Free energy of the spin-½ transverse-field Ising ferromagnet on the medial bow-tie lattice with two types of bond at T = 2

The infinite medial bow-tie lattice has sites A to E in each cell (x,y). With a bare letter meaning cell 0, the bonds of type 1 are the translates of A–B, A–C, A–D(0,−1), A–E(0,−1), B–C(−1,0), B–D, C–E and D–E(−1,0); those of type 2 are the translates of B–C and D–E. Each site has Pauli matrices X, Y, Z, and H is the sum of −XᵢXⱼ over bonds of type 1, −(1/2) XᵢXⱼ over bonds of type 2 and −2 Zᵢ over sites. Bound f = −T ln tr e^(−H/T) per site.

Bounds are rounded outwards (lower ones down, upper ones up). Gaps and their scale Δ come from the printed numbers, and Δ is rounded up.

Cover the lattice with copies of a tile of N sites. The product of their Gibbs states gives Nf ≤ −T ln tr e^(−H_tile/T) + ⟨cut bonds⟩ (Gibbs–Bogoliubov). For a lower bound, put bonds related by H's symmetries in one class, and divide each coupling in the tile by the share of its class that the tiles keep. H is then the mean of that tiling's symmetric images, and as f is concave in H, Nf is at least the scaled tile's free energy.

The tile 1 = C(−1,0), 2 = E(−1,0), 3 = A, 4 = B, 5 = D has the trace e^(5.34) + e^(4.37) + e^(3.44) + e^(3.06) + e^(2.82) + … ≈ 412.1, and the cut bonds average zero, so f ≤ −2.4085. It lacks a class of bond, and so gives no lower bound.

These are the bounds from the tiles found to keep the most squared coupling, with times that leave out that search.
N | bonds kept | f ≥ | f ≤ | time
5 | 5 of 10 | – | −2.4085 | 0.01 s
10 | 14 of 20 | −2.7244 | −2.4611 | 0.6 s

Now order the sites by y, then x, then letter. Give each a shield, a few earlier sites, and let h be its bonds to earlier sites plus its field. By strong subadditivity, f is at least the mean over sites of ⟨h⟩ − T[S(site and shield) − S(shield)]. Each term alone is at least −T ln λmax(R), where R is e^(−h/T) traced over the site.
A has the earlier neighbours E(0,−1), D(0,−1), and R has eigenvalues 3.086 (×2), 4.356 (×2). Its shield then grows by C(−1,0), E(−1,0).
B has the earlier neighbours A, C(−1,0), and R has eigenvalues 3.086 (×2), 4.356 (×2). Its shield then grows by E(−1,0), D(1,−1).
C has the earlier neighbours B, A, and R has eigenvalues 3.160 (×2), 3.777 (×2). Its shield then grows by D(1,−1), E(1,−1).
D has the earlier neighbours B, E(−1,0), and R has eigenvalues 3.086 (×2), 4.356 (×2). Its shield then grows by C, D(−1,0).
E has the earlier neighbours D, C, and R has eigenvalues 3.160 (×2), 3.777 (×2). Its shield then grows by D(1,−1), E(1,−1).
So −(2/5) ln(4.356 × 4.356 × 3.777 × 4.356 × 3.777) gives f ≥ −2.83. The Markov entropy decomposition instead minimizes that mean over density matrices that agree wherever their images under H's symmetries overlap, with shields grown to k sites. Its gap to the best tiling's f ≤ −2.4611 is given relative to Δ = 1.19, the most that the best lower bound lets f lie below −T ln 2.
k | unknown averages | f ≥ | gap/Δ | time
2 | 49 | −2.6461 | 16% | 0.3 s
3 | 221 | −2.5933 | 11% | 0.4 s
4 | 1075 | −2.5731 | 9.4% | 4 s

These are some uncertified averages in the density matrices that attain those bounds, with a dash where none of them holds the sites.
average | k = 2 | k = 3 | k = 4
⟨XX⟩ on A, B | 0.487 | 0.464 | 0.444
⟨XX⟩ on B, C(−1,0) | 0.483 | 0.453 | 0.431
⟨XX⟩ on B, D | 0.477 | 0.440 | 0.420
⟨XX⟩ on B, C | 0.453 | 0.390 | 0.378
⟨Z⟩ on A | 0.573 | 0.583 | 0.596
⟨Z⟩ on B | 0.588 | 0.608 | 0.616
⟨XX⟩ on A, C(−1,0) | 0.700 | 0.427 | 0.332
⟨XX⟩ on E(0,−1), C(−1,0) | – | 0.658 | 0.370
⟨XX⟩ on D(0,−1), C(−1,0) | – | 0.357 | 0.265

For comparison, the high-temperature series −T ln 2 − (57/20)T⁻¹ − (1/5)T⁻² + (1673/480)T⁻³ is no bound. It is set beside the bounds on f here.
T | k = 3 ≥ | tiles ≤ | series
8 | −5.905 | −5.869 | −5.898
4 | −3.468 | −3.393 | −3.443
2 | −2.594 | −2.461 | −2.426
1 | −2.418 | −2.232 | −0.258
1/2 | −2.412 | −2.194 | 21.037